Exactly solvable pieces for the spin-1 Heisenberg model on a five-coordinated tetragonal net, J = (1, 1, 2/3)

Spins 1 sit on an infinite five-coordinated tetragonal net. Its 3D cell has four sites (A1 to A4), and A3(0,1,1) is A3 shifted by (0,1,1) cells. Each cell's ten bonds form three symmetry classes:
class 1, J₁ = 1: A1–A3(0,1,1), A1–A4(0,1,−1), A2–A3, A2–A4 (making chains)
class 2, J₂ = 1: A1–A2(−1,0,0), A3–A4(−1,1,0) (making dimers)
class 3, J₃ = 2/3: A1–A2, A1–A2(0,0,−1), A3–A4(−1,0,0), A3–A4(−1,0,−1) (making chains)
H = Σ J Sᵢ·Sⱼ counts each bond once, with ħ = 1. Bound the ground-state energy per site, e.

Decimal bounds are rounded outwards (lower ones down, upper ones up). Gaps and percentages come from the printed numbers.

Let cₖ be the mean of ⟨S·S⟩ over class k. The classes have 1, 1/2 and 1 bonds per site, so e = c₁ + (1/2)c₂ + (2/3)c₃. An operator inequality on a small piece, averaged over its symmetry copies, constrains c₁, c₂ and c₃ in any state. Minimizing e under such constraints gives a lower bound. A piece's sites are numbered as listed, and a sum of spins shares its letter with its quantum number.

Single bonds allow −2 ≤ c₁, c₂, c₃ ≤ 1, so e ≥ −13/3, with the optimum c = (−2, −2, −2).

Stars.
(a) On the four-arm star {A1, A2, A2(−1,0,0), A3(0,1,1), A4(0,1,−1)}, K = S₂+S₃+S₄+S₅ and T = S₁+K give S₁·K = (1/2)T(T+1) − (1/2)K(K+1) − 1, with minimum −5 at (K, T) = (4, 3) (next −4 at (3, 2), then −3 at (2, 1)). Its bonds 1–4, 1–5 (class 1), 1–3 (class 2) and 1–2 (class 3) give 2c₁ + c₂ + c₃ ≥ −5, which the last optimum's −8 violates.
(b) On the five-arm star {A1, A2, A2(−1,0,0), A2(0,0,−1), A3(0,1,1), A4(0,1,−1)}, K = S₂+…+S₆ and T = S₁+K give S₁·K = (1/2)T(T+1) − (1/2)K(K+1) − 1, with minimum −6 at (K, T) = (5, 4) (next −5 at (4, 3), then −4 at (3, 2)). Its bonds 1–5, 1–6 (class 1), 1–3 (class 2) and 1–2, 1–4 (class 3) give 2c₁ + c₂ + 2c₃ ≥ −6, which the last optimum's −10 violates.
By (a) and (b), e = (1/3)(2c₁ + c₂ + c₃) + (1/6)(2c₁ + c₂ + 2c₃) ≥ −5/3 − 1 = −8/3, now at c = (−1, −2, −1).

Trial states give upper bounds.
Point the spins in a plane, with A1 at 0°, A2 at 120°, A3 at 270°, A4 at 330°, and turn them by 300°, 60° and 240° per cell along the three axes. Then c₁ = cos 150°, c₂ = cos 180° and c₃ = cos 120°, so e ≤ −1.6993.
Put A3 and A4 down and A1 and A2 up, reversing with each step along the first axis. Then 4 of 4, 2 of 2 and 2 of 4 bonds are antiparallel, so c = (−1, −1, 0) and e ≤ −3/2 = −1.5.
On each antiparallel bond of class 1 or 2, with i up and j down, now apply exp(−2iθ SˣᵢSʸⱼ), and write s = sin θ, u = cos θ. These gates commute, and a partner of spin S shortens a site's mean spin by u^(2S). Summing 2S over a site's partners gives m = 6. With g = uᵐ⁻¹, a gated bond's ⟨S·S⟩ is multiplied by gᵢgⱼ + s(gᵢ + gⱼ), and any other's by u^(2S) for each partner that its ends don't share:
  c₁ = −u¹⁰ − 2su⁵
  c₂ = −u¹⁰ − 2su⁵
  c₃ = 0
At s = 0.18, c ≈ (−1.1797, −1.1797, 0) and e ≤ −1.7695.

Each row keeps the pieces above it, except in the last column. Gaps run from the exact fractions above to the −1.7695 of the gated state, relative to its magnitude.
pieces added | inequalities kept for these pieces (the strongest for each left side) | e ≥ | gap | e ≥ from these and single bonds
single bonds | 6 | −4.3334 | 145% | −4.3334
stars | 13 | −2.6667 | 51% | −2.6667
Of the inequalities kept in all rows together, eleven aren't printed above, as no bound in the table needs them.

So −2.6667 ≤ e ≤ −1.7695. The gated state leaves slack 1.4609 in (a) and 2.4609 in (b). Multiplied by 1/3 and 1/6, that is 54% and 46% of the gap of 0.8972. With e ≤ −1.7695, the inequalities above force c₁ ≤ 0.564.

Varying J₂ alone also uses:
  2c₁ + c₃ ≥ −4, from equal weights on the three-arm star {A1, A2, A3(0,1,1), A4(0,1,−1)}
  2c₁ + 2c₃ ≥ −5, from equal weights on the four-arm star {A1, A2, A2(0,0,−1), A3(0,1,1), A4(0,1,−1)}
The bound is then a broken line:
J₂ | optimal c | e ≥
0 to 1 | (−3/2, −1, −1) | −13/6 − (1/2)J₂
1 to 2 | (−1, −2, −1) | −5/3 − J₂